A correlation in the repulsive lattice gas on a three-dimensional net with coordination 4

The infinite net has sites A, B, C and D in each cell (x,y,z). The bonds are A–B, A–B(0,−1,0), A–C, A–C(0,0,−1), B–D, B–D(0,0,−1), C–D(1,−1,0), C–D(1,0,−1) and their translates, where a bare letter means cell 0. Each site holds n = 0 or 1 particles. The Boltzmann weight has a factor (2/5)^(nᵢnⱼ) for each bond and 8^nᵢ for each site. Bound ⟨nᵢnⱼ⟩ on sites B and D(0,0,−1), averaged over the lattice's symmetries, in any periodic Gibbs state.

Bounds are rounded outwards (lower ones down, upper ones up), and the gaps between them come from the printed numbers.

Averaging over lattice symmetries keeps a state Gibbs. In a Gibbs state any finite set of free sites has Boltzmann probabilities given its boundary (the Dobrushin–Lanford–Ruelle equations), but the boundary's distribution is unknown. So any quantity's average lies between its least and greatest conditional mean, and terms that average to zero by symmetry may be added to it first. The tables give these conditional means, with one boundary state for each distinct row of means, and in each ⟨X⟩ is the wanted average.

Let site 0 = A be free, with the boundary 1 = B, 2 = B(0,−1,0), 3 = C, 4 = C(0,0,−1). Take X = (n₀n₃ + n₀n₄)/2, Y = (n₁ + n₂)/2, V = (n₃ + n₄)/2 and W = n₀. By symmetry ⟨Y⟩ = ⟨V⟩ and ⟨W⟩ = ⟨V⟩.
boundary | odds 0:1 | X | Y | V | W | X + (7/19)(Y − V) + (1/10)(W − V) | X + (1/4)(Y − V) + (1/16)(W − V)
0000 | 1:8 | 0 | 0 | 0 | 8/9 | 0.089 | 0.056
0001 | 5:16 | 8/21 | 0 | 1/2 | 16/21 | 0.223 | 0.272
0011 | 25:32 | 32/57 | 0 | 1 | 32/57 | 0.149 | 0.284
0100 | 5:16 | 0 | 1/2 | 0 | 16/21 | 0.260 | 0.173
0101 | 25:32 | 16/57 | 1/2 | 1/2 | 32/57 | 0.287 | 0.285
0111 | 125:64 | 64/189 | 1/2 | 1 | 64/189 | 0.088 | 0.172
1100 | 25:32 | 0 | 1 | 0 | 32/57 | 0.425 | 65/228
1101 | 125:64 | 32/189 | 1 | 1/2 | 64/189 | 0.337 | 0.284
1111 | 625:128 | 128/753 | 1 | 1 | 128/753 | 131/1506 | 0.118
X + (7/19)(Y − V) + (1/10)(W − V) is least at 1111, so ⟨X⟩ ≥ 131/1506. X + (1/4)(Y − V) + (1/16)(W − V) is greatest at 1100, so ⟨X⟩ ≤ 65/228.

Let sites 0 = C(0,0,−1) and 1 = A be free, with the boundary 2 = A(0,0,−1), 3 = D(1,−1,−1), 4 = D(1,0,−2), 5 = B, 6 = B(0,−1,0), 7 = C. Take X = n₀n₁, Y = (n₀ + n₁)/2, V = (n₂ + n₃ + n₄ + n₅ + n₆ + n₇)/6 and W = (n₀n₂ + n₁n₇)/2. By symmetry ⟨Y⟩ = ⟨V⟩ and ⟨X⟩ = ⟨W⟩.
boundary | odds 00:01:10:11 | X | Y | V | W | X − (1/2)(Y − V) + (1/5)(X − W) | X − (4/13)(Y − V) − (1/9)(X − W)
000000 | 5:40:40:128 | 128/213 | 56/71 | 0 | 0 | 0.327 | 0.291
000001 | 25:80:200:256 | 256/561 | 12/17 | 1/6 | 56/187 | 0.218 | 0.273
000010 | 25:80:200:256 | 256/561 | 12/17 | 1/6 | 0 | 0.278 | 0.240
000011 | 125:160:1000:512 | 0.285 | 364/599 | 1/3 | 112/599 | 0.167 | 0.190
000110 | 125:160:1000:512 | 0.285 | 364/599 | 1/3 | 0 | 0.205 | 0.169
000111 | 625:320:5000:1024 | 0.14694 | 0.52863 | 1/2 | 0.09643 | 0.1427 | 0.133
001001 | 125:400:400:512 | 0.356 | 304/479 | 1/3 | 152/479 | 0.213 | 0.259
001010 | 125:400:400:512 | 0.356 | 304/479 | 1/3 | 0 | 0.277 | 0.224
001011 | 625:800:2000:1024 | 0.2302 | 0.5448 | 1/2 | 0.2050 | 0.213 | 0.214
001110 | 625:800:2000:1024 | 0.230 | 0.545 | 1/2 | 0 | 0.254 | 0.191
001111 | 3125:1600:10000:2048 | 0.122 | 0.468 | 2/3 | 0.109 | 0.224 | 0.182
011001 | 625:2000:800:1024 | 0.2302 | 0.5448 | 1/2 | 0.3399 | 0.186 | 0.229
011011 | 3125:4000:4000:2048 | 0.1555 | 0.4591 | 2/3 | 0.2296 | 0.244 | 0.228
011110 | 3125:4000:4000:2048 | 0.155 | 0.459 | 2/3 | 0 | 0.290 | 0.202
011111 | 15625:8000:20000:4096 | 0.086 | 0.379 | 5/6 | 0.127 | 0.305 | 0.230
100001 | 125:400:400:512 | 0.3563 | 304/479 | 1/3 | 304/479 | 0.150 | 0.2945
100011 | 625:800:2000:1024 | 0.230 | 0.545 | 1/2 | 0.545 | 0.145 | 0.251
100111 | 3125:1600:10000:2048 | 0.122 | 0.468 | 2/3 | 0.468 | 0.152 | 0.222
101011 | 3125:4000:4000:2048 | 0.1555 | 0.4591 | 2/3 | 0.4591 | 0.199 | 0.253
101111 | 15625:8000:20000:4096 | 0.0858 | 0.3792 | 5/6 | 0.3792 | 0.254 | 0.258
111111 | 78125:40000:40000:8192 | 0.049255 | 0.289760 | 1 | 0.289760 | 0.356 | 0.294513
X − (1/2)(Y − V) + (1/5)(X − W) is least at 000111, so ⟨X⟩ ≥ 0.1427. X − (4/13)(Y − V) − (1/9)(X − W) is greatest at 111111, so ⟨X⟩ ≤ 0.2946.

Using every such identity gives a linear program for the boundary states' probabilities. Each row below adds one set of free sites, which replaces any that it contains. Gaps are relative to |⟨nᵢnⱼ⟩|, which is 0.219 at the last row's midpoint.
region added | unknowns | ⟨nᵢnⱼ⟩ ≥ | ⟨nᵢnⱼ⟩ ≤ | gap | time
each single site | 10 | 0.087 | 0.285 | 90% | 0.01 s
C(0,0,−1), A | 36 | 0.155 | 0.265 | 50% | 0.01 s
B(0,−1,0), A | 72 | 0.174 | 0.253 | 36% | 0.03 s
A, C, A(0,0,1) | 172 | 0.182 | 0.244 | 28% | 0.05 s
C(0,0,−1), B(0,−1,0), A | 392 | 0.191 | 0.241 | 23% | 0.2 s
C(0,0,−1), A, C, A(0,0,1) | 784 | 0.195 | 0.239 | 20% | 0.7 s
C(0,1,−1), A, B, C, A(0,1,0) | 1,584 | 0.200 | 0.238 | 17% | 5 s
D(1,0,−1), C(0,1,−1), A, B, C, A(0,1,0) | 1,600 | 0.201 | 0.237 | 16% | 3 s

In row 5, the range is [0.054, 0.571] from one region and its own symmetries alone, [0.152, 0.289] with identities between single sites and [0.190, 0.242] with those between pairs. The largest shifts, in total variation, that each neighbour alone can cause in a site's distribution sum to as much as 4×800/3591 ≈ 0.891, so Dobrushin's criterion proves the Gibbs state unique. With the weight (2/5)^(nᵢnⱼ) changed to w^(nᵢnⱼ), row 5 gives [0.020, 0.102] at w = 1/6, [0.061, 0.145] at w = 1/4, [0.411, 0.421] at w = 3/5 and [0.576, 0.578] at w = 3/4.